Anticommuting sets for eight Majorana fermions with five couplings

The γᵢ are Hermitian, with γᵢγⱼ + γⱼγᵢ = 2δᵢⱼ, and act on 16 states, of both fermion parities. A string is a Hermitian product such as iγ₁γ₂, and squares to 1. Enclose the lowest eigenvalue E₀ of
  (a) H = −iγ₃γ₈ − γ₁γ₂γ₄γ₅ − γ₁γ₄γ₅γ₇ − γ₂γ₄γ₅γ₆ − γ₃γ₄γ₅γ₇
  (b) H = 2iγ₃γ₈ + 2γ₁γ₂γ₄γ₅ + γ₁γ₄γ₅γ₇ − 2γ₂γ₄γ₅γ₆ + 2γ₃γ₄γ₅γ₇
  (c) H = −4iγ₃γ₈ + 4γ₁γ₂γ₄γ₅ − 4γ₁γ₄γ₅γ₇ + γ₂γ₄γ₅γ₆ + γ₃γ₄γ₅γ₇

Bounds are rounded outwards (lower ones down, upper ones up). Percentages come from the rounded numbers as printed.

(a) Giving each term its own lowest eigenvalue, E₀ ≥ −5. These terms anticommute:
  iγ₃γ₈ with γ₃γ₄γ₅γ₇
  γ₁γ₂γ₄γ₅ with γ₁γ₄γ₅γ₇, γ₂γ₄γ₅γ₆
  γ₁γ₄γ₅γ₇ with γ₃γ₄γ₅γ₇
A sum Σ aP of mutually anticommuting strings squares to Σ a², so it is at least −√(Σ a²). Splitting the terms into such groups,
  −γ₁γ₂γ₄γ₅ − γ₂γ₄γ₅γ₆ ≥ −√(1 + 1) = −√2
  −γ₃γ₄γ₅γ₇ − iγ₃γ₈ ≥ −√(1 + 1) = −√2
  −γ₁γ₄γ₅γ₇ ≥ −1
and E₀ ≥ −1 − 2√2 ≥ −3.8285.

Putting a = ⟨P⟩ gives Σ⟨P⟩² ≤ 1 on any such set. These inequalities can be added with weights, even where the sets overlap. The weighted sets
  2 × {γ₁γ₂γ₄γ₅, γ₂γ₄γ₅γ₆}
  1 × {γ₁γ₂γ₄γ₅, γ₁γ₄γ₅γ₇}
  1 × {γ₁γ₄γ₅γ₇, γ₃γ₄γ₅γ₇}
  2 × {iγ₃γ₈, γ₃γ₄γ₅γ₇}
add up to 2⟨iγ₃γ₈⟩² + 3⟨γ₁γ₂γ₄γ₅⟩² + 2⟨γ₁γ₄γ₅γ₇⟩² + 2⟨γ₂γ₄γ₅γ₆⟩² + 3⟨γ₃γ₄γ₅γ₇⟩² ≤ 6. By Cauchy–Schwarz, with each squared coupling divided by its coefficient in that sum,
  ⟨H⟩² ≤ 6·(1/2 + 1/3 + 1/2 + 1/2 + 1/3) = 13,
so E₀ ≥ −√13 ≥ −3.6056.

For an upper bound, start from the uniform mixture with γ₂γ₄γ₅γ₆ = γ₁γ₄γ₅γ₇ = iγ₃γ₈ = 1. With c = cos θ and s = sin θ, U = exp(iθG/2) has U†PU = cP + i·sPG if P anticommutes with G. Apply U in turn for
  G = iγ₁γ₆, c₁ = 15/17, s₁ = 8/17
  G = γ₄γ₅γ₇γ₈, c₂ = 15/17, s₂ = −8/17
Only products of the fixed strings have nonzero means in the starting state, so ⟨iγ₃γ₈⟩ = c₂ = 15/17, ⟨γ₁γ₂γ₄γ₅⟩ = s₁ = 8/17, ⟨γ₁γ₄γ₅γ₇⟩ = c₁c₂ = 225/289, ⟨γ₂γ₄γ₅γ₆⟩ = c₁ = 15/17, ⟨γ₃γ₄γ₅γ₇⟩ = −s₂ = 8/17. This gives ⟨H⟩ = −15/17 − 8/17 − 225/289 − 15/17 − 8/17 = −1007/289 ≤ −3.4844.

Hence −3.6056 ≤ E₀ ≤ −3.4844, a gap of 3.5% of the trial energy's depth below the spectrum's mean (at 0). Numerically (uncertified) E₀ ≈ −3.4940, so the lower bound has 92% of the slack.

(b) Term by term, E₀ ≥ −9. Grouping the terms,
  2γ₁γ₂γ₄γ₅ − 2γ₂γ₄γ₅γ₆ ≥ −√(4 + 4) = −2√2
  2γ₃γ₄γ₅γ₇ + 2iγ₃γ₈ ≥ −√(4 + 4) = −2√2
  γ₁γ₄γ₅γ₇ ≥ −1
and E₀ ≥ −1 − 4√2 ≥ −6.6569.

The weighted sets
  4 × {γ₁γ₂γ₄γ₅, γ₂γ₄γ₅γ₆}
  1 × {γ₁γ₂γ₄γ₅, γ₁γ₄γ₅γ₇}
  1 × {γ₁γ₄γ₅γ₇, γ₃γ₄γ₅γ₇}
  4 × {iγ₃γ₈, γ₃γ₄γ₅γ₇}
add up to 4⟨iγ₃γ₈⟩² + 5⟨γ₁γ₂γ₄γ₅⟩² + 2⟨γ₁γ₄γ₅γ₇⟩² + 4⟨γ₂γ₄γ₅γ₆⟩² + 5⟨γ₃γ₄γ₅γ₇⟩² ≤ 10. By Cauchy–Schwarz,
  ⟨H⟩² ≤ 10·(4/4 + 4/5 + 1/2 + 4/4 + 4/5) = 41,
so E₀ ≥ −√41 ≥ −6.4032.

For an upper bound, start from the uniform mixture with γ₂γ₄γ₅γ₆ = 1, γ₁γ₄γ₅γ₇ = iγ₃γ₈ = −1. Apply U in turn for
  G = iγ₁γ₆, c₁ = 4/5, s₁ = −3/5
  G = γ₄γ₅γ₇γ₈, c₂ = 4/5, s₂ = −3/5
Then ⟨iγ₃γ₈⟩ = −c₂ = −4/5, ⟨γ₁γ₂γ₄γ₅⟩ = s₁ = −3/5, ⟨γ₁γ₄γ₅γ₇⟩ = −c₁c₂ = −16/25, ⟨γ₂γ₄γ₅γ₆⟩ = c₁ = 4/5, ⟨γ₃γ₄γ₅γ₇⟩ = s₂ = −3/5. This gives ⟨H⟩ = 2·(−4/5) + 2·(−3/5) − 16/25 − 2·(4/5) + 2·(−3/5) = −6.24.

Hence −6.4032 ≤ E₀ ≤ −6.24, a gap of 2.6% of the trial energy's depth below the spectrum's mean (at 0). Numerically E₀ ≈ −6.2524, so the lower bound has 92% of the slack.

(c) Term by term, E₀ ≥ −14. Grouping the terms,
  4γ₁γ₂γ₄γ₅ − 4γ₁γ₄γ₅γ₇ ≥ −√(16 + 16) = −4√2
  γ₃γ₄γ₅γ₇ − 4iγ₃γ₈ ≥ −√(1 + 16) = −√17
  γ₂γ₄γ₅γ₆ ≥ −1
and E₀ ≥ −1 − 4√2 − √17 ≥ −10.7800.

The weighted sets
  1 × {γ₁γ₂γ₄γ₅, γ₂γ₄γ₅γ₆}
  4 × {γ₁γ₂γ₄γ₅, γ₁γ₄γ₅γ₇}
  3 × {iγ₃γ₈, γ₃γ₄γ₅γ₇}
add up to 3⟨iγ₃γ₈⟩² + 5⟨γ₁γ₂γ₄γ₅⟩² + 4⟨γ₁γ₄γ₅γ₇⟩² + ⟨γ₂γ₄γ₅γ₆⟩² + 3⟨γ₃γ₄γ₅γ₇⟩² ≤ 8. By Cauchy–Schwarz,
  ⟨H⟩² ≤ 8·(16/3 + 16/5 + 16/4 + 1 + 1/3) = 1664/15,
so E₀ ≥ −10.5325.

For an upper bound, start from the uniform mixture with γ₂γ₄γ₅γ₆ = −1, γ₁γ₄γ₅γ₇ = iγ₃γ₈ = 1. Apply U for
  G = iγ₂γ₇, c₁ = 4/5, s₁ = 3/5
Then ⟨iγ₃γ₈⟩ = 1, ⟨γ₁γ₂γ₄γ₅⟩ = −s₁ = −3/5, ⟨γ₁γ₄γ₅γ₇⟩ = c₁ = 4/5, ⟨γ₂γ₄γ₅γ₆⟩ = −c₁ = −4/5, ⟨γ₃γ₄γ₅γ₇⟩ = 0. This gives ⟨H⟩ = −4 + 4·(−3/5) − 4·(4/5) − 4/5 = −52/5 = −10.4.

Hence −10.5325 ≤ E₀ ≤ −10.4, a gap of 1.3% of the trial energy's depth below the spectrum's mean (at 0). Numerically E₀ ≈ −10.4824, so the upper bound has 62% of the slack.